Raising a lower bound with T1 and T2 operators, a few at a time: 4 electrons in 5 orbitals of [H···H···SiH₃]⁺ with H1 2.07 Å from H2 and 1.47 Å from Si

The reacting complex [H···H···SiH₃]⁺, with H1 2.07 Å from H2 and 1.47 Å from Si, in a straight line. Bond lengths in Å: Si–H4 1.46. We keep 4 electrons in 5 atom-centred combinations of RHF/6-31G orbitals, and freeze the other 14. They are 1 = s(H1), 2 = sp(Si→H1), 3 = sp(Si→H4), 4 = s(H4), 5 = s(H2).

Let a_p and b_p remove an up and a down electron from orbital p, and E_pq = a_p†a_q + b_p†b_q. Then H = Σ h_pq E_pq + ½ Σ (pq|rs) (E_pq E_rs − δ_qr E_ps) is defined by these rounded integrals, with h_pq = h_qp and (pq|rs) = (qp|rs) = (rs|pq). Any others are set to zero. That can drop small repulsion integrals. With that and the rounding, this H is only a model of the active space. Energies are in millihartree.
h11 = −1610, h22 = −1402, h33 = −1457, h44 = −1499, h55 = −1182, h12 = −305, h13 = −27, h14 = −3, h15 = −50, h23 = −136, h24 = −6, h25 = 7, h34 = −314, h35 = −5, h45 = −3
(11|11) = 781, (11|22) = 364, (11|33) = 286, (11|44) = 210, (11|55) = 261, (22|22) = 426, (22|33) = 390, (22|44) = 287, (22|55) = 162, (33|33) = 467, (33|44) = 386, (33|55) = 146, (44|44) = 815, (44|55) = 124, (55|55) = 681
(12|12) = 13, (13|13) = 4, (15|15) = 3, (23|23) = 51, (24|24) = 4, (34|34) = 12
(11|12) = 18, (11|13) = −20, (11|15) = −14, (11|23) = 32, (11|24) = 5, (11|25) = 4, (11|34) = −6, (11|35) = −2, (22|12) = 13, (22|15) = −4, (22|23) = 24, (22|24) = 3, (22|25) = −2, (33|12) = −5, (33|13) = 5, (33|15) = −2, (33|23) = 24, (33|24) = −3, (33|25) = −4, (33|34) = 20, (33|35) = 3, (44|12) = −10, (44|13) = 6, (44|14) = −3, (44|23) = 15, (44|24) = −16, (44|25) = −4, (44|34) = 16, (44|35) = 3, (44|45) = −4, (55|12) = 9, (55|13) = −8, (55|15) = −10, (55|23) = 9, (55|24) = 3, (55|25) = 8, (55|34) = −2, (55|35) = 3
(12|13) = −2, (12|23) = 9, (12|24) = 2, (12|34) = −3, (13|23) = −4, (13|24) = −2, (14|23) = −2, (23|34) = 3, (24|34) = −2

E₀ is the lowest energy of this finite-basis H for 4 electrons with total spin 0. ⟨H⟩ is linear in the moments γ_pq = ⟨E_pq⟩ and Γ(pq|rs) = ⟨E_pq E_rs⟩ − δ_qr γ_ps, the spin-free one- and two-electron reduced density matrices (RDMs). As H is real, we can take the state to be real, with γ_pq = γ_qp and Γ(pq|rs) = Γ(rs|pq) = Γ(qp|sr). Minimizing ⟨H⟩ over all values of the moments that meet a chosen set of necessary conditions is a semidefinite program, and gives a lower bound (the variational 2-RDM method, or bootstrap).

Our operators are the excitations E_pq, the triplet excitations M_pq = √6 b_p†a_q, the singlet pairs S_pq = b_q a_p + b_p a_q, the triplet pairs T_pq = √6 a_q a_p, the hole pairs S† and T†, and c_p = √2 a_p and c†. The square roots only clear fractions. Averaging a state over all directions of its spin leaves γ and Γ unchanged, so we always do so, for trial states too. Then γ and Γ determine the averages of our operators' products, through ⟨a_p†a_q⟩ = γ_pq/2, ⟨a_p†b_r†b_s a_q⟩ = [2Γ(pq|rs) + Γ(ps|rq)]/6 and ⟨a_p†a_r†a_s a_q⟩ = [Γ(pq|rs) − Γ(ps|rq)]/6, and the same with a and b exchanged.

The N-representability conditions that we impose are:
- Sum rules, two for the number of electrons and one for the total spin: Σ γ_pp = 4, Σ_r Γ(pq|rr) = 3γ_pq and Σ_r Γ(pr|rq) = 0.
- The square O†O has ⟨O†O⟩ ≥ 0 for every real combination O of the operators in a chosen basis, so that their moment matrix ⟨A†B⟩ is positive semidefinite. It has a block for each type of operator, and the constant 1 counts as type E. Complete blocks give the P (S, T), Q (S†, T†) and G (E, M) conditions.

For a cubic operator O, the three-body terms cancel in the anticommutator {O†, O} = O†O + OO†, which we take as its square. So ⟨{O†, O}⟩ ≥ 0 is one more condition on the same moments (Erdahl). Cubic operators in the basis get blocks of their own, with entries ⟨{A†, B}⟩. The blocks Ec and Ma hold the products E_pq c_r (spin 1/2) and M_pq a_r (spin 3/2), and if complete they give the T2 condition. Sc and Ta hold S_pq c_r (spin 1/2) and T_pq a_r (spin 3/2), and give T1. Not all are independent, as S_pq c_r + S_qr c_p + S_rp c_q = 0.

This H is small enough to diagonalize, so we do that first. To make a trial state, we take the main kets of the exact lowest state, and optimize and round their amplitudes. This trial state, which we don't normalize, gives an upper bound. In its kets, pq creates the singlet pair a_p†b_q† + a_q†b_p†, and pp creates a_p†b_p†.
ψ = 200|11 34⟩ + 172|15 34⟩ + 169|11 44⟩ + 168|12 34⟩ + 157|11 33⟩ + 151|15 33⟩ + 141|12 44⟩ + 137|15 44⟩ + 128|12 33⟩ + 113|25 34⟩ + 99|22 34⟩ + 97|25 33⟩ + 91|25 44⟩ + 85|22 44⟩ + 75|22 33⟩ − 57|12 45⟩ − 54|11 45⟩ − 54|22 45⟩ − 41|12 35⟩ − 39|11 35⟩ − 37|22 35⟩ + 22|34 55⟩ + 20|33 55⟩ − 18|14 33⟩ + 16|15 24⟩ + 16|44 55⟩ + 12|13 44⟩ − 12|14 22⟩ − 12|33 45⟩ + 11|11 24⟩ − 10|13 45⟩ − 9|24 33⟩ + 8|15 23⟩ + 8|35 44⟩ − 7|11 22⟩ − 7|13 22⟩ − 7|15 22⟩ + 7|24 55⟩ + 5|11 23⟩ + 5|14 55⟩ + 5|23 44⟩ − 5|23 45⟩ + 5|23 55⟩ + 4|13 55⟩ + 4|14 23⟩
Its energy is U ≈ −5127.270. The orbitals hold 1.01, 0.55, 0.96, 0.98 and 0.50 electrons. By the gap we mean U minus the lower bound, and by a gain or loss a rise or fall of the lower bound. We also use E₀ to judge our progress and decide when to stop.

We start with every linear and quadratic operator in the basis. The bound is then −5129.238.

At each step we look for single operators or small groups that would rule out the current minimizer, and shortlist them, mainly by cheap estimates that use ψ. We try each candidate by solving again, and keep the one that raises the bound most per operator. Those that we show or work through are picked afterwards: the winner, and a sample that favours large gains and violations. Choices are made before rounding, and ties or very near ties are broken arbitrarily. Gains, losses and computed bounds follow from the rounded gaps, so a very small gain or loss shows as zero. Moments, matrix entries, weights and other diagnostics are each rounded from unrounded values, so they can disagree in the last digits, or show as zero when small. Numbers are computed in floating point unless they are called proved. Proved bounds are rounded outwards, and the windows between them come from the printed numbers. By the minimizer we mean the optimal moments, taken near their analytic centre if they aren't unique.

The dual solution is a certificate: it writes ⟨H⟩ as the bound plus nonnegative terms, such as weighted squares. A term's slack is its value in ψ, so the slacks add up to the gap and show where the bound, or ψ, falls short. In a tight certificate, an operator's square can therefore have a large weight only if the operator nearly annihilates ψ. A certificate's split into squares isn't unique, so squares that we quote in different places can come from different splits.

Step 1. The gap is 1.968. We try 5 candidates.
Terms with most slack, taking at most one from each block: the square of E44 + 0.6 E33 + 0.47 E22 − 1.48 + … with weight 137 has 0.36; the square of S23 − 0.72 S11 + 0.72 S25 + 0.47 S22 + … with weight 28 has 0.32; the square of M44 + 0.78 M11 + 0.75 M33 + 0.69 M55 + … with weight 29 has 0.19.
Gains from some candidates: M11a4, M14a5, M51a3, M52a4 and M53a4 → 0.001; M11a4, M51a3, M52a4 and M53a4 → 0.000; S11c2, S11c5 and S22c1 → 0.000; S11c2, S11c5, S22c1, S34c1 and S44c1 → 0.003; S11c2, S11c5, S22c1 and S44c1 → 0.003.
A larger group can help where its members can't. So when progress is slow, we may also add many of a block's operators at once, and repeatedly drop those that the certificate needs least. Of the groups along the way that are small enough for one step (never over 14) and keep over 15% of the gain that the pruning starts with, we take the one that gains most per operator. Blocks that are hardly violated or lack fewer than four operators are left out. A dash means that the operators added gain too little to be worth pruning, or that pruning left no such group. In block Ec the pruning starts from only 64 of the missing operators.
block | lowest eigenvalue if complete | missing operators | gain from all | group left by pruning | its gain | per operator
Ec | −0.017 | 125 | 1.914 | – | – | –
Ma | −0.018 | 50 | 1.571 | M11a2, M12a4, M13a4, M21a2, M21a4, M24a5, M32a4, M33a4, M41a2, M43a4, M51a2, M53a4, M54a5 | 0.340 | 0.026
Sc | −0.021 | 50 | 1.429 | S11c2, S11c4, S11c5, S22c1, S22c4, S33c4, S33c5, S44c2, S44c3, S55c1, S55c2, S55c3, S55c4 | 0.404 | 0.031
We keep S11c2, S11c4, S11c5, S22c1, S22c4, S33c4, S33c5, S44c2, S44c3, S55c1, S55c2, S55c3 and S55c4.

If a square averages to −v at the minimizer, forcing it up to zero should raise the bound by about kv²/2, where k is its stiffness. A new operator often gains more than that, since it allows other squares too. One extra solve gives the stiffness of every square: 1/k = gᵀ(∇²Φ)⁻¹g, where g is the gradient of that average with respect to the independent moments, and Φ = −μ Σ log det is the interior-point solver's barrier, summed over the blocks and scalar inequalities, at the central path's point with μ = gap/200.

Step 2. The gap is 1.564. We try 42 candidates, and show 6.
add | lowest eigenvector of the enlarged matrix | eigenvalue −v | eigenvector's square in ψ | k | kv²/2 | gain
S12c3 | 0.6 S44c3 − 0.5 S11c2 − 0.4 S33c4 − 0.06 S12c3 + … | −0.00019 | 0.0037 | 110000 | 0.002 | 0.006
S23c1 | 0.8 S11c2 − 0.5 S22c1 − 0.3 S44c3 − 0.1 S23c1 + … | −0.0028 | 0.0023 | 8400 | 0.033 | 0.083
S24c1 | 0.6 S11c2 − 0.5 S44c3 − 0.4 S22c1 + 0.08 S24c1 + … | −0.0028 | 0.0030 | 8100 | 0.032 | 0.058
S24c3 | 0.7 S44c3 − 0.6 S33c4 − 0.3 S11c2 + 0.1 S24c3 + … | −0.0026 | 0.0017 | 13000 | 0.044 | 0.057
S33c1 | 0.7 S44c3 − 0.6 S33c4 − 0.4 S11c2 − 0.05 S33c1 + … | −0.0026 | 0.0014 | 14000 | 0.047 | 0.068
S45c2 | 0.7 S11c2 − 0.4 S22c1 − 0.4 S44c3 + 0.05 S45c2 + … | −0.0013 | 0.0028 | 19000 | 0.016 | 0.041
We keep S23c1, which takes three electrons from s(H1), sp(Si→H1) and sp(Si→H4).

Step 3. The gap is 1.481. We try 41 candidates, and show 8.
Slack in each block or other part of the certificate, leaving out any that rounds to zero: E 0.40, M 0.37, S 0.30, S† 0.03, T 0.18, Sc 0.20.
add | eigenvector | −v | in ψ | k | kv²/2 | gain
S12c5 | 0.7 S55c1 + 0.5 S55c2 − 0.4 S22c1 + 0.2 S12c5 + … | −0.0045 | 0.0046 | 3800 | 0.038 | 0.035
S14c2 | 0.7 S55c1 + 0.4 S55c2 − 0.3 S22c1 + 0.1 S14c2 + … | −0.0016 | 0.0068 | 5100 | 0.007 | 0.005
S15c2 | 0.8 S55c1 − 0.3 S22c1 + 0.3 S55c2 − 0.3 S15c2 + … | −0.0048 | 0.0047 | 3400 | 0.039 | 0.036
S23c4 | 0.8 S44c3 − 0.6 S33c4 + 0.1 S55c1 + 0.1 S23c4 + … | −0.0015 | 0.0012 | 8200 | 0.009 | 0.016
S23c4, S24c3, S44c1 | 0.7 S23c4 + 0.4 S33c4 + 0.3 S11c2 − 0.3 S22c1 + … | −0.0079 | 0.0034 | 4200 | 0.13 | 0.264
S34c5 | 0.7 S44c3 − 0.5 S33c4 − 0.4 S11c2 − 0.05 S34c5 + … | −0.0013 | 0.0018 | 22000 | 0.019 | 0.033
S44c1 | 0.7 S44c3 − 0.6 S33c4 − 0.2 S11c2 − 0.05 S44c1 + … | −0.0019 | 0.0013 | 12000 | 0.022 | 0.037
S44c5 | 0.6 S55c1 + 0.4 S44c3 + 0.4 S55c2 + 0.2 S44c5 + … | −0.0014 | 0.0068 | 2200 | 0.002 | 0.008
We keep S23c4, S24c3 and S44c1. The new certificate has S44c1 in the square of S23c4 + 0.58 S33c4 + 0.56 S11c2 + 0.25 S44c1 + …, with weight 22.

Step 4. The gap is 1.217. We try 38 candidates, and show 9.
Terms with most slack: the square of S23c4 + 0.8 S55c1 + 0.7 S44c3 − 0.56 S24c3 + … with weight 21 has 0.22; the square of M44 + 0.82 M11 + 0.66 M55 − 0.61 M52 + … with weight 22 has 0.11.
add | eigenvector | −v | in ψ | k | kv²/2 | gain
S11c3 | 0.5 S23c4 + 0.5 S11c2 − 0.4 S55c1 + 0.05 S11c3 + … | −0.00088 | 0.0034 | 22000 | 0.009 | 0.009
S12c5 | 0.7 S55c1 + 0.5 S55c2 − 0.3 S23c4 + 0.2 S12c5 + … | −0.0034 | 0.0048 | 5100 | 0.029 | 0.047
S13c5, S23c5 | 0.6 S23c4 − 0.5 S55c1 − 0.3 S24c3 − 0.3 S55c2 + … | −0.0052 | 0.0037 | 5400 | 0.073 | 0.116
S14c3, S15c2, S33c1 | 0.7 S23c4 − 0.4 S55c1 + 0.3 S33c1 + 0.2 S15c2 + … | −0.0055 | 0.0046 | 6000 | 0.091 | 0.141
S22c3 | 0.7 S23c4 − 0.4 S24c3 + 0.4 S11c2 + 0.08 S22c3 + … | −0.00070 | 0.0033 | 21000 | 0.005 | 0.008
S22c5 | 0.6 S55c2 + 0.6 S55c1 − 0.3 S22c5 + 0.2 S23c4 + … | −0.0038 | 0.0040 | 5700 | 0.041 | 0.105
S25c1 | 0.6 S55c1 + 0.5 S55c2 + 0.3 S23c4 − 0.3 S25c1 + … | −0.00040 | 0.0049 | 13000 | 0.001 | 0.004
S25c3 | 0.6 S55c1 − 0.5 S11c2 + 0.4 S55c2 − 0.04 S25c3 + … | −0.00037 | 0.0031 | 49000 | 0.003 | 0.009
S33c2 | 0.6 S23c4 + 0.4 S11c2 + 0.4 S33c4 − 0.1 S33c2 + … | −0.00054 | 0.0030 | 23000 | 0.003 | 0.010
We keep S22c5, which takes three electrons from sp(Si→H1) and s(H2).

Step 5. The gap is 1.112. We try 46 candidates, and show 5.
Gains from some candidates: S14c3, S33c1 and S45c3 → 0.071; S14c5 → 0.010; S15c3 → 0.019; S24c1 → 0.029; S33c1 → 0.026.
We again add many operators at once and prune them. In block Ec the pruning starts from only 64 of the missing operators.
block | lowest eigenvalue if complete | missing operators | gain from all | group left by pruning | its gain | per operator
Ec | −0.011 | 125 | 1.063 | – | – | –
Ma | −0.011 | 50 | 0.892 | – | – | –
Sc | −0.014 | 32 | 0.573 | S11c3, S14c3, S15c2, S22c3, S24c1, S33c1, S45c3 | 0.185 | 0.026
We keep S24c1, which takes three electrons from s(H1), sp(Si→H1) and s(H4).

Step 6. The gap is 1.083. We try 35 candidates, and show 6.
Slack by part: E 0.22, M 0.24, S 0.14, S† 0.02, T 0.15, Sc 0.31.
add | eigenvector | −v | in ψ | k | kv²/2 | gain
S11c3 | 0.5 S55c1 + 0.4 S23c4 + 0.4 S55c2 − 0.05 S11c3 + … | −0.00033 | 0.0028 | 60000 | 0.003 | 0.008
S12c5 | 0.5 S55c1 − 0.4 S22c1 + 0.4 S55c2 + 0.3 S12c5 + … | −0.00074 | 0.0034 | 7700 | 0.002 | 0.002
S14c3, S33c1, S45c3 | 0.6 S23c4 − 0.4 S14c3 − 0.4 S44c2 + 0.3 S33c1 + … | −0.0060 | 0.0037 | 2600 | 0.047 | 0.077
S14c3, S45c3 | 0.5 S14c3 − 0.4 S55c1 + 0.4 S44c2 − 0.4 S55c2 + … | −0.0028 | 0.0050 | 5900 | 0.023 | 0.036
S15c3 | 0.6 S23c4 + 0.5 S44c3 − 0.4 S24c3 + 0.08 S15c3 + … | −0.00062 | 0.0027 | 30000 | 0.006 | 0.009
S33c1 | 0.6 S23c4 + 0.4 S11c2 + 0.3 S33c1 + 0.3 S23c1 + … | −0.0035 | 0.0035 | 3700 | 0.023 | 0.033
We keep S33c1, which takes three electrons from s(H1) and sp(Si→H4).

Step 7. The gap is 1.050. We try 39 candidates, and show 6.
add | eigenvector | −v | in ψ | k | kv²/2 | gain
S14c3 | 0.7 S23c4 − 0.4 S14c3 − 0.3 S44c2 + 0.3 S55c2 + … | −0.0015 | 0.0036 | 9100 | 0.010 | 0.026
S14c3, S45c1, S45c3 | 0.5 S55c2 + 0.5 S55c1 + 0.4 S23c4 − 0.4 S14c3 + … | −0.0031 | 0.0031 | 7700 | 0.037 | 0.071
S14c3, S45c3 | 0.5 S23c4 + 0.4 S55c1 + 0.4 S55c2 − 0.4 S14c3 + … | −0.0023 | 0.0037 | 8000 | 0.021 | 0.044
S15c2 | 0.7 S55c1 + 0.4 S55c2 − 0.3 S15c2 − 0.3 S23c4 + … | −0.0023 | 0.0043 | 7900 | 0.021 | 0.025
S25c3 | 0.6 S55c1 + 0.4 S55c2 + 0.4 S23c4 − 0.03 S25c3 + … | −0.00021 | 0.0030 | 170000 | 0.004 | 0.009
S35c4 | 0.6 S23c4 − 0.4 S24c3 + 0.3 S33c4 + 0.2 S35c4 + … | −0.00064 | 0.0035 | 12000 | 0.002 | 0.007
We keep S14c3, which takes three electrons from s(H1), sp(Si→H4) and s(H4).

Step 8. The gap is 1.024. We try 33 candidates, and show 8.
add | eigenvector | −v | in ψ | k | kv²/2 | gain
S13c5 | 0.5 S55c2 + 0.5 S55c1 − 0.3 S23c4 + 0.1 S13c5 + … | −0.0018 | 0.0036 | 11000 | 0.018 | 0.022
S13c5, S23c5 | 0.5 S55c1 − 0.4 S23c4 + 0.4 S55c2 + 0.3 S24c3 + … | −0.0041 | 0.0043 | 5700 | 0.048 | 0.082
S14c2 | 0.4 S33c4 + 0.4 S23c4 + 0.4 S11c2 + 0.07 S14c2 + … | −0.00032 | 0.0022 | 53000 | 0.003 | 0.008
S15c2 | 0.7 S55c1 + 0.4 S55c2 − 0.3 S15c2 − 0.2 S22c1 + … | −0.0018 | 0.0045 | 9000 | 0.015 | 0.019
S15c4 | 0.6 S23c4 + 0.4 S55c1 + 0.4 S55c2 − 0.04 S15c4 + … | −0.00042 | 0.0030 | 100000 | 0.009 | 0.019
S25c3 | 0.5 S55c1 + 0.5 S23c4 + 0.4 S55c2 − 0.03 S25c3 + … | −0.00023 | 0.0031 | 190000 | 0.005 | 0.011
S35c4 | 0.6 S23c4 − 0.5 S24c3 + 0.3 S44c3 + 0.2 S35c4 + … | −0.00071 | 0.0034 | 14000 | 0.004 | 0.008
S45c3 | 0.5 S55c1 + 0.4 S55c2 − 0.3 S14c3 − 0.2 S45c3 + … | −0.0020 | 0.0041 | 7300 | 0.015 | 0.018
We keep S13c5 and S23c5.

Step 9. The gap is 0.942. We try 31 candidates, and show 8.
add | eigenvector | −v | in ψ | k | kv²/2 | gain
S11c3 | 0.6 S23c4 − 0.4 S24c3 + 0.3 S33c4 − 0.1 S11c3 + … | −0.0012 | 0.0018 | 20000 | 0.014 | 0.027
S11c3, S13c2 | 0.5 S23c4 − 0.4 S24c3 + 0.3 S33c4 + 0.2 S22c4 + … | −0.0021 | 0.0012 | 13000 | 0.029 | 0.056
S11c3, S45c3 | 0.5 S23c4 + 0.4 S55c1 + 0.3 S55c2 − 0.3 S13c5 + … | −0.0025 | 0.0014 | 7300 | 0.023 | 0.054
S13c4 | 0.6 S14c3 − 0.5 S13c4 − 0.4 S44c3 + 0.3 S33c4 + … | −0.0015 | 0.0018 | 6200 | 0.007 | 0.015
S14c5 | 0.6 S11c2 − 0.4 S22c1 + 0.4 S14c5 + 0.3 S11c5 + … | −0.0017 | 0.0023 | 8800 | 0.013 | 0.029
S15c4 | 0.7 S23c4 + 0.3 S55c2 + 0.3 S55c1 − 0.04 S15c4 + … | −0.00028 | 0.0024 | 90000 | 0.004 | 0.009
S24c5 | 0.6 S23c4 − 0.4 S24c3 − 0.3 S11c2 + 0.1 S24c5 + … | −0.0010 | 0.0018 | 26000 | 0.013 | 0.026
S45c2 | 0.5 S23c4 + 0.5 S44c3 − 0.4 S11c2 − 0.04 S45c2 + … | −0.00036 | 0.0018 | 100000 | 0.006 | 0.013
We keep S14c5, which takes three electrons from s(H1), s(H4) and s(H2).

Step 10. The gap is 0.913. We try 38 candidates, and show 6.
add | eigenvector | −v | in ψ | k | kv²/2 | gain
S13c4, S25c4, S35c4, S45c3 | 0.4 S14c3 − 0.4 S35c4 − 0.4 S44c3 − 0.3 S55c1 + … | −0.0045 | 0.0018 | 5000 | 0.051 | 0.100
S15c2 | 0.5 S55c1 + 0.4 S11c5 − 0.4 S15c2 − 0.3 S23c5 + … | −0.0021 | 0.0018 | 5400 | 0.012 | 0.017
S24c5 | 0.7 S23c4 − 0.4 S24c3 + 0.3 S44c3 + 0.1 S24c5 + … | −0.00079 | 0.0018 | 40000 | 0.012 | 0.024
S34c1 | 0.7 S14c3 − 0.5 S44c3 + 0.3 S33c4 + 0.3 S34c1 + … | −0.0011 | 0.00093 | 18000 | 0.011 | 0.022
S34c5, S44c5, S45c2 | 0.4 S44c5 − 0.4 S44c2 + 0.3 S24c3 − 0.3 S14c3 + … | −0.0035 | 0.0022 | 3500 | 0.021 | 0.041
S35c4, S44c5, S45c2 | 0.4 S24c3 − 0.4 S44c3 − 0.4 S35c4 + 0.3 S44c5 + … | −0.0033 | 0.0016 | 3600 | 0.020 | 0.042
We keep S13c4, S25c4, S35c4 and S45c3.

With 28 operators added, the bound is −5128.083 and the gap is 0.813. We stop here to keep the program small.

To judge what completing one block would gain, we can add up kv²/2 over the negative eigenvectors that it would have at the last minimizer:
block | lowest eigenvalue | Σ kv²/2 | gain
Ec | −0.0065 | 1.3 | 0.766
Ma | −0.0071 | 0.58 | 0.619
Sc | −0.0070 | 0.16 | 0.274
Ta | 0 | 0 | 0.000
Completing every cubic block would leave a gap of 0.043.

To see which of the first 9 choices still matter, we take each out of the final basis in turn:
operators | gain when added | loss if removed now
S11c2, S11c4, S11c5, S22c1, S22c4, S33c4, S33c5, S44c2, S44c3, S55c1, S55c2, S55c3, S55c4 | 0.404 | 1.155
S23c1 | 0.083 | 0.044
S23c4, S24c3, S44c1 | 0.264 | 0.402
S22c5 | 0.105 | 0.126
S24c1 | 0.029 | 0.022
S33c1 | 0.033 | 0.058
S14c3 | 0.026 | 0.056
S13c5, S23c5 | 0.082 | 0.125
S14c5 | 0.029 | 0.037

The sum-of-squares certificate for the conditions that we chose, rounded to rational numbers and verified in exact arithmetic, proves E₀ ≥ −5128.083. These are some of its main squares:
weight | operator | slack
180 | E44 + 0.55 E34 − 0.54 E43 − 0.62 + … | 0.07
77 | E33 + 0.88 E22 + 0.54 E12 − 1.56 + … | 0.07
40 | M11 − 0.85 M12 + 0.54 M44 − 0.49 M52 + … | 0.08
33 | S23c4 + 0.56 S11c2 − 0.5 S24c3 − 0.3 S22c1 + … | 0.13
24 | S44c3 − 0.97 S11c2 − 0.74 S33c4 + 0.62 S22c1 + … | 0.05
15 | S55c1 + 0.89 S55c2 − 0.75 S14c3 − 0.35 S23c1 + … | 0.09
To see why S23c4 and S24c3 go together, note that (S23c4)†|15 34⟩ = (S24c3)†|15 34⟩. So this ket of ψ is annihilated by the adjoint of S23c4 − S24c3. Its square averages to 0.26 in ψ, against 0.63 for S23c4 alone.
Note that (S11c2)†|25 34⟩ = (S22c1)†|15 34⟩. These kets have amplitudes 113 and 172 in ψ, so they cancel in the adjoint of S11c2 − 0.66 S22c1. Its square averages to 0.041 in ψ, against 0.54 for S11c2 alone.
Note that (S55c1)†|12 34⟩ = −(S55c2)†|11 34⟩. These kets have amplitudes 168 and 200 in ψ, so they cancel in the adjoint of S55c1 + 0.84 S55c2. Its square averages to 0.078 in ψ, against 1.4 for S55c1 alone.

With the trial state, we have proved −5128.083 ≤ E₀ ≤ −5127.269, a window of 0.814. Our earlier diagonalization gave E₀ ≈ −5127.308, so the lower bound is off by 0.775 and the upper by 0.039.